A Delsarte–Yudin test of the axes through an eigenspace embedding of the triangular graph T(8) as a ground state of 1/r² on ℝP¹⁹

N = 28 undirected axes in ℝ²⁰ act as classical particles. Two at an angle θ have the distance r = sin θ. The energy E sums 1/r² over all 378 pairs, and E₀ is its minimum. The candidate is the axes through the vertices of the triangular graph T(8), which is distance-regular with intersection array {12, 5; 1, 4}, projected on the eigenspace −2 of its adjacency matrix and normalized.

Bounds are rounded outwards (lower ones down, upper ones up). Unlike other decimals, differences from a bound (also as percentages) use its printed value.

A vertex has 12, 15 others at graph distances 1, 2. The eigenvalue equation for the inner products t_i at distance i reads 12t₁ = −2, 1 + 6t₁ + 5t₂ = −2t₁, so they are −1/6, 1/15. Their squares sum to 7/5 over all vertices, which confirms the dimension 28/(7/5) = 20. For axes these inner products are squared.

With t = cos²θ, a pair has f(t) = 1/(1 − t). The zonal polynomials of ℝP¹⁹ are P₁ = (20t − 1)/19, P₂ = (176t² − 44t + 1)/133, P₃ = (5824t³ − 3120t² + 360t − 5)/3059, … Decimals are calculated from unrounded values, and then rounded.
t | partners n | f | P₁ | P₂ | P₃
1/225 | 15 | 225/224 | −41/855 | 5843/961875 | −0.0011315
1/36 | 12 | 36/35 | −4/171 | −1/1539 | 283/318573
So E/N = ½ Σ n f = 30699/2240. The candidate's structure factors S_k = 1 + Σ n P_k are S₁ = 0, S₂ = 23156/21375, S₃ = 0.99369, so it's a 1-design. Any configuration's S_k are sums of squares, and for h = Σ c_k P_k,
2E/N = 28c₀ − h(1) + Σ n (f − h) + Σ_(k≥1) c_k S_k.
A bound needs h ≤ f and c₁, c₂, … ≥ 0.

Interpolating f at its own 1/225, 1/225, 1/36, 1/36 gives Newton coefficients 225/224, 50625/50176, 91125/87808, 164025/153664, and h = 1.0583255 + 1.2603132 P₁ + 1.1867773 P₂ + 0.56065542 P₃. It proves E₀/N ≥ 12.7835, and misses the candidate by (c₂S₂ + c₃S₃)/2 ≈ 0.921.

With S₁ = 0 the 27 partners have the mean t = 2/135, so Jensen's inequality suggests a tangent nearby. At t = 1/68, f = 68/67 and f′ = 4624/4489, so the tangent is h = 23596/22445 + (21964/22445) P₁. The slack f − h = (4624/4489)(t − 1/68)²/(1 − t) is nonnegative on [0, 1). Hence E₀/N ≥ (28c₀ − h(1))/2 = (28 × 23596/22445 − 136/67)/2, and
13.70300 ≤ E₀/N ≤ 13.70492.

These bounds differ by 0.00192, which is 0.33% of the 0.589 saved over random positions. Of the slack, 42.9% comes from t = 1/225 and 57.1% from t = 1/36. The candidate is not a ground state: numerical descent reaches a verified E/N ≤ 13.70351, which is below the candidate's E/N by 0.00140, or 73% of the gap. So 13.70300 ≤ E₀/N ≤ 13.70351.